Barta's bound for the XXZ model on a 9-site fragment of the face-centred cubic lattice

For 9 spins 1/2, H = Σ (−SᵢˣSⱼˣ − SᵢʸSⱼʸ − 0.5 SᵢᶻSⱼᶻ) over 16 bonds: 1–2, 1–3, 1–5, 2–3, 2–5, 2–6, 3–5, 3–6, 4–7, 4–8, 5–7, 5–8, 5–9, 7–8, 7–9, 8–9. Bound the lowest energy E with total Sᶻ = 1/2, and the step from E to the lowest energy with Sᶻ = 3/2.

Bounds are rounded outwards (lower ones down, upper ones up) unless marked “about”, and the stars' minima are rounded down. Errors and the step's range come from the printed bounds.

Every exchange element is −1/2, though the graph has odd loops, so E ≥ min Hψ/ψ for any ψ > 0 on the 126 configurations with 4 spins down. If a counts antiparallel bonds, ψ = 1 has Hψ/ψ = −2 − 0.25a. As a is at most 12 and averages 16×2×4×5/(9×8) = 80/9, −5 ≤ E ≤ −4.222.

Take ψ = tᵃ with t = 1.09. Exchanging an antiparallel bond's spins adds −½t^(the change in a) to the diagonal energy. The worst configuration at each a:
a | configurations | down spins of the worst | Hψ/ψ
12 | 1 | {2,3,7,8} | 1 − ½(4t⁻¹ + 8t⁻²) ≥ −4.202
11 | 12 | {1,6,7,8} | 0.75 − ½(4 + 5t⁻¹ + 2t⁻²) ≥ −4.386
10 | 33 | {2,3,5,7} | 0.5 − ½(t² + t + 4 + 4t⁻¹) ≥ −4.474
9 | 42 | {1,2,5,7} | 0.25 − ½(2t² + 2t + 4 + t⁻¹) ≥ −4.487
8 | 18 | {2,4,6,7} | −½(4t² + 2t + 2) ≥ −4.467
7 | 12 | {1,2,3,4} | −0.25 − ½(t³ + 4t² + 2) ≥ −4.274
6 | 4 | {2,3,4,6} | −0.5 − ½(2t⁴ + 2t² + 2t) ≥ −4.190
5 | 2 | {1,2,3,5} | −0.75 − ½(2t⁴ + t³ + 2t²) ≥ −3.998
3 | 2 | {1,2,3,6} | −1.25 − ½(2t⁴ + t³) ≥ −3.310
So E ≥ −4.487. Raising t worsens the row a = 9, and lowering it a = 10. Numerically, those values of a hold 34% and 34% of the true state's weight.

For comparison, a star of d bonds with Sᶻ = m has its lowest level at −Δ/4 − ½√((d+1)²/4 + (Δ² − 1)m²) if |m| ≤ (d − 1)/2, where Δ = −0.5 is the zz coupling. Its polarized states, at Δd/4, lie higher. H is half the sum of the stars of 2, 3, 4 and 6 bonds around every site, with the minima 0.125 − ½√(1.5² − 0.75×0.5²), 0.125 − 4/4, 0.125 − ½√(2.5² − 0.75×0.5²) and 0.125 − ½√(3.5² − 0.75×0.5²), so E ≥ ½(−2×0.594 − 2×0.875 − 4×1.107 − 1.612) = −4.489.

The eigenvector certifies −4.30359 ≤ E ≤ −4.30358. Barta's and Rayleigh's bounds, each optimized, with parameters counted after symmetry and errors relative to that upper end:
  tᵃ (1 parameter): −4.475 (4.0%) and −4.281 (0.52%)
  a factor per bond and site (8 parameters): −4.392 (2.1%) and −4.290 (0.32%)
  + pairs at distance 2 (12 parameters): −4.3103 (0.16%) and −4.30356 (<0.001%)
  + all pairs (12 parameters): −4.3103 (0.16%) and −4.30356 (<0.001%)
Rayleigh's best t is about 1.114, and at its unrounded value Barta's bound is about −4.6.

With 3 spins down, such functions give [−4.0865, −4.08115]. So by them alone the step lies between −4.0865 + 4.30356 = 0.21706 and −4.08115 + 4.3103 = 0.22915. That sector's eigenvector certifies [−4.08118, −4.08117], and the two eigenvectors narrow the difference to [0.2224, 0.22242].